Vibrational levels v = 0 to 4 of ⁶⁶Zn⁷⁹Br

The ²Σ⁺ state of ⁶⁶Zn⁷⁹Br, not rotating and with electron spin ignored, is modelled in cm⁻¹ on the whole line by

H = −0.9198 d²/dx² + V, V = 20650y² + 200y³ + 700y⁴ − 1100y⁵ + 1000y⁶, y = 1 − e⁻ˣ < 1.

Here x = 1.4(r − 2.308) for a bond length r in Å, and the reduced mass 35.92 u gives the kinetic coefficient K = 0.9198. V was fitted to CCSD(T)/def2-TZVPP energies from 2.12 to 2.67 Å (rms error 0.3 cm⁻¹ about its unrounded minimum) and made to keep a single well outside that range; the rounded numbers define H.

Enclose the eigenvalues E₀ < … < E₄. Could a single Morse curve have these 5 levels? All claims are about this model, not about experiment.

Bounds, including derived ones and any figure marked "at least", are rounded outwards (lower ones down, upper ones up). Unless stated otherwise, widths and differences come from the printed numbers.

A lower bound on E₄ from a trial function needs one on E₅ first. The Morse curve M = 20700(y + 0.0002)² − 2 lies under V, since V − M ≈ 1.999 − 8.28y − 50y² + 200y³ + 700y⁴ − 1100y⁵ + 1000y⁶ is never negative for y ≤ 1 (Sturm's theorem). Its levels, 276.0252(v + ½) − 0.9198(v + ½)² − 2, are lower bounds by the min–max principle: E₀ ≥ 135.7, E₁ ≥ 409.9, E₂ ≥ 682.3, E₃ ≥ 952.8, E₄ ≥ 1221.4 and E₅ ≥ 1488.3.

As trial functions take φ_v = exp(−(149.52 − v)x − 150e⁻ˣ) L_v^(299.04 − 2v)(300e⁻ˣ), with L a Laguerre polynomial. They are the eigenfunctions of a Morse curve close to 20696(y + 0.000133)², and their mean energies ε and variances σ² are rational. Kato's inequalities, ε − σ²/(β − ε) ≤ E_v ≤ ε + σ²/(ε − α) for E_(v−1) ≤ α < ε < β ≤ E_(v+1), pass each level's best bound so far to its neighbour. Going down, the first step is 1222.951047 − 0.30255/(1488.3 − 1222.951047) for E₄. Going up from E₀ ≤ 137.61480, the first step is 411.532208 + 0.1404/273.917408 for E₁.

v | ε | σ² | lower | upper
0 | 137.614795 | 0.07666 | 137.61451 | 137.61480
1 | 411.532208 | 0.1404 | 411.53169 | 411.53273
2 | 683.728207 | 0.1341 | 683.72771 | 683.72870
3 | 954.201560 | 0.1503 | 954.20100 | 954.20212
4 | 1222.951047 | 0.30255 | 1222.94990 | 1222.95218

Lehmann's method uses all functions at once: if (H − λ)(H − 1488.3) is negative on a j-dimensional space, at least j levels lie between λ and 1488.3, and as at most 5 lie below that, E_(5−j) > λ. Take exp(−(145.52 + k)x − 150e⁻ˣ) for k = 0, …, N − 1, which span φ₀ to φ₄ at N = 5. With Ritz values from above, the widths, in parts per million of the fundamental (273.9 cm⁻¹), are as follows. The first row is the table above, and the others are taken before rounding. Only the first row's time includes optimizing the exponents.

functions | E₀ | E₁ | E₂ | E₃ | E₄ | time
one each | 1.1 | 3.8 | 3.6 | 4.1 | 8.3 | 500 ms
N = 5 | 0.0013 | 0.011 | 0.31 | 0.78 | 3.7 | 6 ms
N = 9 | <0.001 | <0.001 | <0.001 | <0.001 | 0.0058 | 10 ms
N = 13 | <0.001 | <0.001 | <0.001 | <0.001 | <0.001 | 10 ms

Combining the same 5 functions divides the width by 850 for E₀, and by 2.2 for E₄. For v = 2, ε is provably below E_v (by 4.3×10⁻⁵), so the mean alone would have been a false upper bound. The best of these enclosures for ⁶⁶Zn⁷⁹Br, rounded outwards, are:

v | E_v | E_v − 2E_(v−1) + E_(v−2)
0 | [137.61456, 137.61457] | –
1 | [411.53218, 411.53219] | –
2 | [683.72825, 683.72826] | [−1.72157, −1.72153]
3 | [954.20150, 954.20151] | [−1.72284, −1.72280]
4 | [1222.95067, 1222.95068] | [−1.72410, −1.72406]

A Morse spectrum has equal second differences, so these levels are not one. Extrapolating it from the lowest three gives 6E₂ − 8E₁ + 3E₀ for v = 4. That lies in [1222.95566, 1222.95583], and is too high by at least 0.0049 cm⁻¹.

Gaps and ratios use the printed bounds unless stated. Intermediate decimals and uncertified values are each rounded from full precision.